Frustrating spins 1 on a pair of butterflies sharing a body site

All 7 sites have spin s = 1. H = Σ J Sᵢ·Sⱼ over 10 bonds:
J = 2 on 2–4, 2–5, 2–6, 2–7
J = 1 on 1–2, 2–3
J = x on 1–4, 1–5, 3–6, 3–7
As x rises from 0, bound the first point x* at which the ground state's total spin changes.

Bounds are rounded outwards (lower ones down, upper ones up), and the intercepts and slopes of the states' lines are rounded up. Percentages come from the printed bounds.

Write H = A + xB. For x ≤ 0, Lieb–Mattis applies to the sublattices {1,3…7} and {2}, of spins 6×1 = 6 and 1, so S = 5. Let E be the lowest energy with S = 5, and F that of the other 7 sectors. Certified diagonalization (<0.1 s) gives, at x = 0:
S | multiplets | energy ≥ | slope ⟨B⟩ ≤
1 | 91 | −8.001 | −4.999
2 | 105 | −9.001 | −2.499
3 | 84 | −10.001 | 0.001
4 | 49 | −10.889 | 1.976
5 | 21 | −11.800 | 3.960
6 | 6 | −1.816 | 3.959
7 | 1 | 9.999 | 4.001
The one sector left out has energy ≥ −6.001.

Split B into solvable pieces, with S(…) summing spins:
  S₁·S(4,5) ≥ −1×(2 + 1) = −3; likewise S₃·S(6,7)
So B ≥ −2×3 = −6. By Weyl, F ≥ −10.889 − 6x while E's state at x = 0 gives E ≤ −11.799 + 3.96x, so x* ≥ 0.91/9.96 ≥ 0.0913.

E and F are concave, so they lie above their chords and below their states' lines ⟨A⟩ + x⟨B⟩. The spin holds while one of E's lines is under F's chords, and has changed once one of F's lines is under E's chords. A coarse scan first finds the spin changed at x = 0.5, so start there.
x = 0.5: E ≥ −9.823 with line −11.794 + 3.945x, and F ≥ −10.768 (S = 1) with line −7.882 − 5.77x.
  −11.799 + 3.96x minus F's chord is −0.91 at 0 and 0.949 at 0.5, so x* ≥ 0.5×0.91/1.859 ≥ 0.24.
  −7.882 − 5.77x minus E's chord is 3.918 at 0 and −0.944 at 0.5, so x* ≤ 0.5×3.918/4.862 ≤ 0.41.
x = 0.3: E ≥ −10.613 with line −11.797 + 3.952x, and F ≥ −10.412 (S = 4) with line −10.808 + 1.327x.
  [0, 0.3] is safe: at worst, at 0.3, −10.611 < −10.412.
  −11.797 + 3.952x minus F's chord is −0.1994 at 0.3 and 0.947 at 0.5, so x* ≥ 0.3 + 0.2×0.1994/1.1464 ≥ 0.334.
  −10.808 + 1.327x minus E's chord is 0.2031 at 0.3 and −0.3215 at 0.5, so x* ≤ 0.3 + 0.2×0.2031/0.5246 ≤ 0.378.
x = 0.4: E ≥ −10.218 with line −11.796 + 3.949x, and F ≥ −10.381 (S = 3) with line −9.634 − 1.866x.
  −11.796 + 3.949x minus F's chord is −0.1993 at 0.3 and 0.1646 at 0.4, so x* ≥ 0.3 + 0.1×0.1993/0.3639 ≥ 0.354.
  −9.634 − 1.866x minus E's chord is 0.4192 at 0.3 and −0.1624 at 0.4, so x* ≤ 0.3 + 0.1×0.4192/0.5816 ≤ 0.373.
x = 0.36: E ≥ −10.3752 with line −11.797 + 3.9497x, and F ≥ −10.3335 (S = 4) with line −10.789 + 1.2658x.
  [0.3, 0.36] is safe: at worst, at 0.36, −10.375 < −10.334.
  −11.797 + 3.9497x minus F's chord is −0.041608 at 0.36 and 0.16388 at 0.4, so x* ≥ 0.36 + 0.04×0.041608/0.205488 ≥ 0.3680.
  −9.634 − 1.866x minus E's chord is 0.06944 at 0.36 and −0.1624 at 0.4, so x* ≤ 0.36 + 0.04×0.06944/0.23184 ≤ 0.3720.
x = 0.375: E ≥ −10.316 with line −11.7968 + 3.9491x, and F ≥ −10.3348 (S = 3) with line −9.6494 − 1.8274x.
  −11.7968 + 3.9491x minus F's chord is −0.041624 at 0.36 and 0.0189125 at 0.375, so x* ≥ 0.36 + 0.015×0.041624/0.0605365 ≥ 0.3703.
  −9.6494 − 1.8274x minus E's chord is 0.067936 at 0.36 and −0.018675 at 0.375, so x* ≤ 0.36 + 0.015×0.067936/0.086611 ≤ 0.3718.
x = 0.371: E ≥ −10.3318 with line −11.7968 + 3.9493x, and F ≥ −10.3275 (S = 3) with line −9.6522 − 1.82x.
  [0.36, 0.371] is safe: at worst, at 0.371, −10.331 < −10.328.
  −11.7968 + 3.9491x minus F's chord is −0.0041839 at 0.371 and 0.0189125 at 0.375, so x* ≥ 0.371 + 0.004×0.0041839/0.0230964 ≥ 0.3717.

So 0.3717 ≤ x* ≤ 0.3718. The width is 0.027% of the lower end, and Weyl's bound reached 25% of that end. To first order in x, S = 1 would cross at (−8.001 + 11.8)/(3.96 + 4.999) ≈ 0.424. Classical spins start to cant near 0.400. Further diagonalization finds a ground state with S = 3 at x = 0.373; S = 1 at x = 0.5, 1, 1.5, 2, 3, 5 and 10.